Spectral gap of a quantum graph with 13 vertices and 20 wires

The wires are AK, CF, DK, EH, FI, FK, GL, IJ of length 1; AB, AJ, BC, CH, DG, GJ, HJ, HK of length 2; BD, CE, EF, IM of length 4. The Hamiltonian is −d²/dx², with ψ continuous and outgoing slopes that add up to zero at each vertex, so λ₁ = 0. Bound the gap λ₂. Does an extra wire raise it or lower it?

Bounds are rounded outwards (lower ones down, upper ones up). Percentages and ratios come from the printed bounds.

Cutting GL or IM disconnects the graph, so rearrangement compares it only with an interval of the same length 40 (Nicaise): λ₂ ≥ π²/1600 ≥ 0.00616.

From above, take ψ linear on each wire, with A = −1, B = −2, C = −1, D = −1, E = −1, F = 0, G = −1, H = −1, I = 2, J = 0, K = −1, L = −1, M = 12.

wire | ℓ | ∫ψ′² | ∫ψ | ∫ψ²
AB | 2 | 1/2 | −3 | 14/3
AJ | 2 | 1/2 | −1 | 2/3
AK | 1 | 0 | −1 | 1
BC | 2 | 1/2 | −3 | 14/3
BD | 4 | 1/4 | −6 | 28/3
CE | 4 | 0 | −4 | 4
CF | 1 | 1 | −1/2 | 1/3
CH | 2 | 0 | −2 | 2
DG | 2 | 0 | −2 | 2
DK | 1 | 0 | −1 | 1
EF | 4 | 1/4 | −2 | 4/3
EH | 1 | 0 | −1 | 1
FI | 1 | 4 | 1 | 4/3
FK | 1 | 1 | −1/2 | 1/3
GJ | 2 | 1/2 | −1 | 2/3
GL | 1 | 0 | −1 | 1
HJ | 2 | 1/2 | −1 | 2/3
HK | 2 | 0 | −2 | 2
IJ | 1 | 4 | 1 | 4/3
IM | 4 | 25 | 28 | 688/3
all | 40 | 38 | −2 | 806/3

With its mean removed, λ₂ ≤ 38/(806/3 − (−2)²/40) = 1140/8057 ≤ 0.1415.

On all such functions, ∫ψ′² − 0.138∫ψ² has the diagonal (1.77, 0.882, 1.836, 1.428, 1.086, 2.928, 1.77, 2.178, 1.974, 2.178, 3.27, 0.954, 0.066) and the off-diagonals −1.023 for ℓ = 1, −0.546 for ℓ = 2 and −0.342 for ℓ = 4. Of its pivots 1.77, 0.714, 1.42, 1.22, 1.00, 1.80, 1.52, −0.074, 6.78, 5.42, 5.44, 0.284, 0.0012, one is negative, so these functions' gap exceeds 0.138. The rest of a general ψ vanishes at the vertices, adds its energy without a cross term, and costs at least π²/16. By Cauchy–Schwarz, 1/λ₂ ≤ 1/0.138 + 16/π², so λ₂ ≥ 0.1127. Dividing the wires into equal elements, the same two arguments give:

length | nodes | lower | upper | width/upper | time
1 | 33 | 0.1189 | 0.1204 | 1.2% | 2 ms
1/2 | 73 | 0.11912 | 0.11949 | 0.31% | 5 ms
1/4 | 153 | 0.119175 | 0.119266 | 0.076% | 10 ms
1/8 | 313 | 0.119187 | 0.119211 | 0.020% | 70 ms

On a wire of length ℓ, a solution of energy k² is fixed by its end values, which allows an exact count. The number of levels below k² is Σ⌊kℓ/π⌋ plus the number of negative Gaussian pivots of the vertex matrix with diagonal Σ cot kℓ and off-diagonals −1/sin kℓ.

Here every kℓ is below π, so only the pivots count.

k | pivots, A to M | count
0.34524 | 5.20, 2.14, 4.24, 3.57, 2.91, 5.34, 4.49, 0.075, −36.8, 21.3, 17.1, 0.900, 1.0×10⁻⁵ | 1
0.34525 | 5.20, 2.14, 4.24, 3.57, 2.91, 5.34, 4.49, 0.075, −37.2, 21.3, 17.1, 0.900, −4.3×10⁻⁵ | 2

The count alone gives 0.1191906 ≤ λ₂ ≤ 0.1191976, and its lower bound is 19 times the first one.

An extra wire adds both a connection and some length. The same count is repeated for four of the 78 pairs of vertices, starting where the trial ψ differs most.

added | ℓ | trial ψ at its vertices | new λ₂ ≥ | new λ₂ ≤ | change of midpoint
BM | 1 | −2, 12 | 0.17758 | 0.17759 | +49%
BM | 3 | −2, 12 | 0.15128 | 0.15129 | +27%
BM | 8 | −2, 12 | 0.070934 | 0.070935 | −40%
BJ | 1 | −2, 0 | 0.12307 | 0.12308 | +3.3%
BJ | 3 | −2, 0 | 0.12106 | 0.12107 | +1.6%
BJ | 8 | −2, 0 | 0.11351 | 0.11352 | −4.8%
FL | 1 | 0, −1 | 0.11941 | 0.11942 | +0.19%
FL | 3 | 0, −1 | 0.11925 | 0.11926 | +0.05%
FL | 8 | 0, −1 | 0.10324 | 0.10325 | −13%
DL | 1 | −1, −1 | 0.11882 | 0.11883 | −0.31%
DL | 3 | −1, −1 | 0.11684 | 0.11685 | −2.0%
DL | 8 | −1, −1 | 0.079744 | 0.079745 | −33%

Among these, the largest rise is 49%, for BM of length 1, and the largest fall is 40%, for BM of length 8.